Weighted clusters for the spin-1/2 Heisenberg model on a bond-depleted face-centred cubic lattice, J = (1, 0.2)

Spins 1/2 sit on an infinite face-centred cubic lattice with 1/6 of its bonds removed. Its 3D cell has one site (A), and A(1,0,0) is A shifted by (1,0,0) cells. Each cell's five bonds form two symmetry classes:
class 1, J₁ = 1: A–A(1,0,0), A–A(0,1,0), A–A(1,0,1), A–A(0,1,1) (making a connected net)
class 2, J₂ = 0.2: A–A(0,0,1) (making chains)
H = Σ J Sᵢ·Sⱼ counts each bond once, with ħ = 1. Bound the ground-state energy per site, e.

Bounds are rounded outwards (lower ones down, upper ones up), and a tiny safety margin can shift even round values. Gaps and percentages come from the printed numbers.

Let c₁, c₂ be the means of ⟨S·S⟩ over each class. Then e = 4c₁ + 0.2 c₂. Adding angular momenta shows 8c₁ ≥ −5/2 on an eight-arm star and 2c₁ + c₂ ≥ −3/4 on a triangle (A, A(0,−1,0), A(0,0,1)). Multiplying by 0.45 and 0.2 and summing gives e ≥ −1.2750.

Any state bounds e from above. These repeat a unit along the given cell vectors, perhaps with commuting or disjoint gates on top, so that interval arithmetic can evaluate them on the infinite lattice.
optimized unit | repeated by | e ≤
two unentangled spins | (1,1,1) (1,−1,0) (0,0,1) | −0.95 + 10⁻⁶
two spins with 10 commuting gates exp(−iθSᶻSᶻ), one a bond, in local axes | (1,1,1) (1,−1,0) (0,0,1) | −1.0859
one 4-site cluster | (1,1,1) (1,−1,1) (1,−1,−1) | −0.9873
one 4-site cluster joined by one 4-site gate | (1,1,1) (1,−1,1) (1,−1,−1) | −1.0249

For Anderson's cluster bound, spread one cell's total couplings, 4 for c₁ and 0.2 for c₂, over the matching terms in a cluster, to make an operator W. Averaged over its symmetry copies, ⟨W⟩ = e in the ground state, so e ≥ λ for its lowest eigenvalue λ. The weights can be tuned, and other terms added with weights that cancel over equivalent places, since neither changes that average. These are six of 50 clusters tried with tuned weights, each the best trade-off of bound and simplicity in its size range, except IV, picked as a weaker contrast:
I, a triangle with two of its 19 neighbours: A, A(0,−1,0), A(0,0,1), A(1,−1,0), A(1,−1,1)
II, a class-1 square with four of its 24 neighbours: A, A(1,0,0), A(1,1,1), A(0,1,1), A(0,1,0), A(1,0,1), A(1,0,−1), A(0,1,2)
III, A with its ten neighbours: A, A(0,0,1), A(0,0,−1), A(1,0,0), A(−1,0,0), A(0,1,0), A(0,−1,0), A(1,0,1), A(−1,0,−1), A(0,1,1), A(0,−1,−1)
IV, a class-2 bond with six of its 14 neighbours and four further sites: A, A(0,0,1), A(0,0,−1), A(0,0,2), A(−1,0,0), A(0,−1,0), A(1,0,1), A(0,1,1), A(1,−1,0), A(−1,1,0), A(1,−1,1), A(−1,1,1)
V, A with its ten neighbours and two further sites: A, A(0,0,1), A(0,0,−1), A(0,0,2), A(0,0,−2), A(1,0,0), A(−1,0,0), A(0,1,0), A(0,−1,0), A(1,0,1), A(−1,0,−1), A(0,1,1), A(0,−1,−1)
VI, a class-2 bond with its 14 neighbours: A, A(0,0,1), A(0,0,−1), A(0,0,2), A(−1,0,0), A(0,−1,0), A(1,0,1), A(0,1,1), A(1,0,0), A(0,1,0), A(−1,0,1), A(−1,0,−1), A(0,−1,1), A(0,−1,−1), A(1,0,2), A(0,1,2)

The table has certified lower bounds on e, with the number of free weights in brackets. The gap is from a row's best bound to the best trial state's energy, relative to that energy's magnitude, 1.0859.
cluster | sites | bonds by class | equal weights | tuned weights | added pair terms | added four-site terms | gap | seconds
I | 5 | 4+2 | −1.4501 | none free | none free | none free | 34% | <0.1
II | 8 | 8+4 | −1.5149 | −1.4089 (2) | −1.4081 (4) | −1.4081 (10) | 30% | 0.2
III | 11 | 16+6 | −1.3117 | −1.2001 (2) | none free | −1.2001 (5) | 11% | 0.2
IV | 12 | 16+5 | −1.4527 | −1.3221 (3) | −1.3188 (5) | −1.3176 (13) | 21% | 0.6
V | 13 | 16+8 | −1.3304 | −1.2001 (3) | −1.2001 (5) | −1.2001 (29) | 11% | 0.7
VI | 16 | 24+11 | −1.2706 | −1.1725 (4) | −1.1701 (9) | not run | 7.8% | 9
On VI, tuned weights close 53% of the gap from −1.2706 and added pair terms 1.3%. The 11 sites of III beat the 12 of IV by 0.1175.

Number the sites of VI from 1 to 16. Each row's terms share its weight evenly.
for | terms | equal weight | mean in a ground state of that W | tuned weight
c₁ | 1–5, 1–6, 1–7, 1–8, 2–5, 2–6, 2–7, 2–8 | 4/3 | −0.304 | 1.8
c₁ | 1–9, 1–10, 1–12, 1–14, 2–11, 2–13, 2–15, 2–16 | 4/3 | −0.307 | 2.2
c₁ | 3–9, 3–10, 3–12, 3–14, 4–11, 4–13, 4–15, 4–16 | 4/3 | −0.374 | 0
c₂ | 1–2 | 1/55 | 0.195 | −0.8
c₂ | 1–3, 2–4 | 2/55 | 0.214 | 0
c₂ | 5–11, 5–12, 6–13, 6–14, 7–9, 7–15, 8–10, 8–16 | 8/55 | 0.224 | 1
Equal weights let c₁ be −0.374 on 3–9 but −0.304 on the equivalent 1–5. Tuning gives these two terms the weights 0 and 0.23, and both means become −0.304 in a mixture of the tuned W's lowest states. For total Sᶻ = 4, 5, 6, 7, 8, W's lowest levels are −1.1728, −1.1728, −1.1728, −0.1316, 1.0500, and no other sector goes below the least of them. With these rounded weights, interval Cholesky factorization proves W ≥ −1.1728, so e ≥ −1.1728. The table's −1.1725 comes from a separate certificate, with the weights tuned to seven decimals.

That optimum still tells apart operators that the lattice makes equivalent. Added terms equalize the set below, the best of up to four tried, using one of the five further free weights.
added terms | mean beforehand | weight
S·S on 1–4, 2–3 | 0.227 | −0.14
S·S on 9–15, 10–16, 11–12, 13–14 | 0.244 | 0.14
The six earlier weights are now 1.75, 2.18, 0.07, −0.91, 0.11, 1. With this rounding, W ≥ −1.1705, so e ≥ −1.1705, a gain of 0.0023. The table's −1.1701 comes from a separate certificate, with all nine free weights tuned to seven decimals.

The best lower bound is the table's entry for VI with added pair terms, whose certificate isn't printed. So −1.1701 ≤ e ≤ −1.0859, which is 0.1359 to 0.2201 below the unentangled state's −0.95. Diagonalizing 14 sites with periods (2,−1,1) (1,−1,−2) (0,3,1) gives an uncertified −0.7861, which the upper bound rules out for the infinite lattice.
uncertified mean | optimum of cluster VI | best trial state | difference × coefficient in e
c₁ | −0.3039 | −0.2831 | 0.0832
c₂ | 0.2271 | 0.2324 | 0.0011
The last column adds up to 0.0843, which differs from cluster VI's gap of 0.0842 owing to rounding.

Retuning cluster III, without added terms, at other values of J₂ gives these bounds, beside its uncertified means:
J₂ | e ≥ | c₁ | c₂
−0.4 | −1.3501 | −0.31 | 0.25
−0.2 | −1.3001 | −0.31 | 0.25
0 | −1.2501 | −0.31 | 0.25
0.4 | −1.1501 | −0.31 | 0.25
0.6 | −1.1001 | −0.31 | 0.25
1 | −1.0001 | −0.29 | 0.14
Used as a trial state at another J₂, the original ground state has energy e + (c₂)(J₂ − 0.2), which can't be below that row's bound. Since e ≤ −1.0859, J₂ = 1 gives c₂ ≥ (−1.0001 + 1.0859)/0.8 ≥ 0.107.